Bazley's bounds for two particles in a two-dimensional trap, with Lorentzian repulsion

Two particles in ℝ² have H = ½(p₁² + p₂² + r₁² + r₂²) + V in oscillator units, with V = 20/(4 + r²) at distance r. E is the lowest level with relative angular momentum 4 (as for bosons) and an unexcited centre of mass.

Bounds are rounded outwards (lower ones down, upper ones up). Gaps come from the printed numbers.

Write the state as f(r) times the free r⁴ exp(−r²/4). On f, H = 6 + K + V, and means ⟨…⟩ have the weight r⁹ exp(−r²/2). Here Krᵏ = k rᵏ − k(k + 8) rᵏ⁻², so Kr² = −20 + 2r² and Kr⁴ = −48r² + 4r⁴. ⟨Krᵏ⟩ = 0 gives ⟨r²⟩ = 10, ⟨r⁴⟩ = 120, ⟨r⁶⟩ = 1680, ⟨r⁸⟩ = 26880 and ⟨r¹⁰⟩ = 483840.

K has eigenfunctions f₀ = 1, f₁ = 1 − (1/10)r² and f₂ = 1 − (1/5)r² + (1/120)r⁴, at 0, 2 and 4, and ⟨f₁²⟩ = ⟨1 − (1/5)r² + (1/100)r⁴⟩ = 1 − 2 + 6/5 = 1/5 and ⟨f₂²⟩ = ⟨1 − (2/5)r² + (17/300)r⁴ − (1/300)r⁶ + (1/14400)r⁸⟩ = 1 − 4 + 34/5 − 28/5 + 28/15 = 1/15. If P projects on the first n, Schwarz's inequality gives Bazley's V ≥ P(PV⁻¹P)⁻¹P. K plus this smaller operator is an n × n matrix with all other levels untouched, so its levels are lower bounds. V⁻¹ = (4 + r²)/20 needs
⟨f₀|4 + r²|f₀⟩ = ⟨4 + r²⟩ = 4 + 10 = 14
⟨f₀|4 + r²|f₁⟩ = ⟨4 + (3/5)r² − (1/10)r⁴⟩ = 4 + 6 − 12 = −2
⟨f₁|4 + r²|f₁⟩ = ⟨4 + (1/5)r² − (4/25)r⁴ + (1/100)r⁶⟩ = 4 + 2 − 96/5 + 84/5 = 18/5
⟨f₀|4 + r²|f₂⟩ = ⟨4 + (1/5)r² − (1/6)r⁴ + (1/120)r⁶⟩ = 4 + 2 − 20 + 14 = 0
⟨f₁|4 + r²|f₂⟩ = ⟨4 − (1/5)r² − (14/75)r⁴ + (1/40)r⁶ − (1/1200)r⁸⟩ = 4 − 2 − 112/5 + 42 − 112/5 = −4/5
⟨f₂|4 + r²|f₂⟩ = ⟨4 − (3/5)r² − (13/75)r⁴ + (13/300)r⁶ − (11/3600)r⁸ + (1/14400)r¹⁰⟩ = 22/15.
Normalized, V⁻¹ ≈ [[0.7000, −0.2236, 0], [−0.2236, 0.9000, −0.3464], [0, −0.3464, 1.100]], which is inverted before rounding.
n = 1 gives the level 20/14 ≈ 1.429 < 2, so E − 6 ≥ 1.428.
For n = 2, inverting and adding K gives [[1.552, 0.386], [0.386, 3.207]], with lowest eigenvalue 2.3795 − √(0.8275² + 0.386²) ≈ 1.466 < 4, so E − 6 ≥ 1.466.
For n = 3, inverting and adding K gives [[1.570, 0.444, 0.140], [0.444, 3.390, 0.438], [0.140, 0.438, 5.047]], with lowest eigenvalue 1.467 < 6, so E − 6 ≥ 1.467.

Rayleigh–Ritz in the same functions gives upper bounds. Here are the bounds on E − 6, with gaps relative to V's shift of this level, about 1.47.
n | lower | upper | gap
1 | 1.428 | 1.576 | 10%
2 | 1.4663 | 1.4683 | 0.14%
4 | 1.467544 | 1.467575 | 0.0021%
8 | 1.46756892 | 1.46756908 | 1.1×10⁻⁵%
16 | 1.46756906298 | 1.46756906312 | 9.5×10⁻⁹%
Altogether 7.46756906298 ≤ E ≤ 7.46756906312.